Ground-state bootstrap of two coupled Kerr oscillators with two-photon driving

Bosonic modes a and b have, with no cut-off on the number of quanta,
  H = a†²a² + 2a†a + 2(a†² + a²) + b†²b² + 2b†b + 2(b†² + b²) − 0.25(a†²b² + b†²a²) + 2(a†b† + ab).
Bound its lowest eigenvalue E₀ on both sides.

Bounds, including derived ones, are rounded outwards (lower ones down, upper ones up). Widths and growth factors come from the printed numbers, and keep two significant digits.

Means are taken in a ground state, averaged over (a, b) → (−a, −b), (a, b) → (b, a) and complex conjugation, so they are real. The equations of motion are
  [a, H] = 2a†a² − 0.5a†b² + 4a† + 2a + 2b†
  [b, H] = −0.5b†a² + 2b†b² + 2a† + 4b† + 2b
Stationarity, ⟨[O, H]⟩ = 0, gives
  O = a²: 4⟨a†a³⟩ − ⟨a†ab²⟩ + 6⟨a²⟩ + 8⟨a†a⟩ + 4⟨b†a⟩ − 0.5⟨b²⟩ + 4 = 0
  O = ab: −0.5⟨b†a³⟩ + 2⟨a†a²b⟩ + 2⟨b†ab²⟩ − 0.5⟨b†³a⟩ + 2⟨a†a⟩ + 4⟨ab⟩ + 8⟨b†a⟩ + 2⟨b†b⟩ + 2 = 0
  O = b²: −⟨b†a²b⟩ + 4⟨b†b³⟩ − 0.5⟨a²⟩ + 4⟨b†a⟩ + 6⟨b²⟩ + 8⟨b†b⟩ + 4 = 0
No operator lowers the ground energy, so ⟨O†[H, O]⟩ ≥ 0:
  O = a: −2⟨a†²a²⟩ + 0.5⟨b†²a²⟩ − 4⟨a²⟩ − 2⟨a†a⟩ − 2⟨ab⟩ ≥ 0
  O = a†: 2⟨a†²a²⟩ − 0.5⟨b†²a²⟩ + 4⟨a²⟩ + 6⟨a†a⟩ + 2⟨ab⟩ + 2 ≥ 0
  O = a†a: ⟨b†²a²⟩ − 8⟨a²⟩ − 2⟨ab⟩ ≥ 0
  O = a†b: 0.5⟨a†b†²a³⟩ + 2⟨a†²b†a²b⟩ − 0.5⟨b†³a²b⟩ − 2⟨a†b†²ab²⟩ − 2⟨a†a²b⟩ + 4⟨b†a²b⟩ + 0.5⟨b†²a²⟩ − 4⟨a†ab²⟩ + 4⟨a†b†ab⟩ + 2⟨b†ab²⟩ − 2⟨b†²b²⟩ − 4⟨ab⟩ − 4⟨b²⟩ ≥ 0

For a short certificate, H equals −12.6 + Σ v†Gv, where the positive pivots of G's Gaussian elimination show that it is a sum of squares:
  v = (b², a², a†a, 1), G = [1, −0.25, 0, 1.989; −0.25, 0.947, 0, 1.878; 0, 0, 0.053, −0.17; 1.989, 1.878, −0.17, 11.048], pivots ≈ 1.0, 0.88, 0.053, 0.17
    v†Gv = a†²a² − 0.25(a†²b² + b†²a²) + b†²b² + 1.878(a†² + a²) − 0.287a†a + 1.989(b†² + b²) + 11.048
  v = (b, a, b†, a†), G = [1.065, −0.211, 0.011, 0.775; −0.211, 1.67, 1.225, 0.122; 0.011, 1.225, 0.935, 0.211; 0.775, 0.122, 0.211, 0.617], pivots ≈ 1.1, 1.6, 0.010, 0.0042
    v†Gv = 0.122(a†² + a²) + 2.287a†a + 2(a†b† + ab) + 0.011(b†² + b²) + 2b†b + 1.552
So E₀ ≥ −12.6.

By themselves, squares O†O with O above degree 2 add nothing, since their leading terms can't cancel. They count in the rows that impose both ⟨O†O⟩ ≥ 0 and ⟨O†[H, O]⟩ ≥ 0. The table has the least and greatest ⟨H⟩ that the constraints allow, for all O up to a degree, from exactly checked semidefinite duals. The width between them is relative to 0.185, the best upper bound's gain over the best coherent state, whose energy is about −10.667.

constraints | free moments | lower | upper | width | seconds
squares only | 15 | −11.691 | none | — | 0.04
both, degree 2 | 23 | −11.684 | −4.892 | 37 | 0.1
both, degree 3 | 47 | −10.872 | −10.746 | 0.68 | 0.4
both, degree 4 | 82 | −10.851990 | −10.8470 | 0.027 | 2
both, degree 5 | 130 | −10.851892659 | −10.8479 | 0.022 | 9
both, degree 6 | 193 | −10.851892658 | −10.851892657 | 5.4×10⁻⁹ | 92

A trial state with 30 oscillator states a mode gives E₀ ≤ −10.851892657. With constraints left out at degree 4, each bound's distance from the opposite end of the best interval, [−10.851892658, −10.851892657], grows by the factor in brackets:

restriction | lower | upper
O above degree 2 only annihilates | −11.017 (×1700) | −10.345 (×100)
O above degree 2 has at most one creation operator | −10.8580 (×63) | −10.8437 (×1.7)
no O above degree 2 mixes modes | −10.881 (×300) | −10.432 (×86)
⟨O†[H, O]⟩ ≥ 0 only to degree 3, stationarity kept | −10.85206 (×1.7) | −10.8470 (×1.0)
⟨O†O⟩ only to degree 3 | −10.8531 (×12) | −10.8455 (×1.3)

With ⟨H⟩ at most the trial state's energy, the constraints bound other means, beside uncertified values.

mean of | certified at degree 4 | an optimum with squares only
a†a | [2.62583, 2.62601] | 2.46
a†²a² | [7.06405, 7.06452] | 7.12
a†² + a² | [−5.28190, −5.28168] | −5.33
a†b + b†a | [5.24129, 5.24163] | 4.92
a†b† + ab | [−5.42371, −5.42349] | −5.47
a†b†ab | [7.41426, 7.41475] | 7.48

The best coherent state, rounded to a = 1.6i and b = 1.6i, gives E₀ ≤ −10.649. The ratio ⟨a†²a²⟩/⟨a†a⟩² is in [1.0243, 1.0246], so the quanta are bunched. The variance of a + a† is in [0.9697, 0.9704], below the vacuum's 1. The covariance of a†a and b†b is positive, in [0.5183, 0.5198].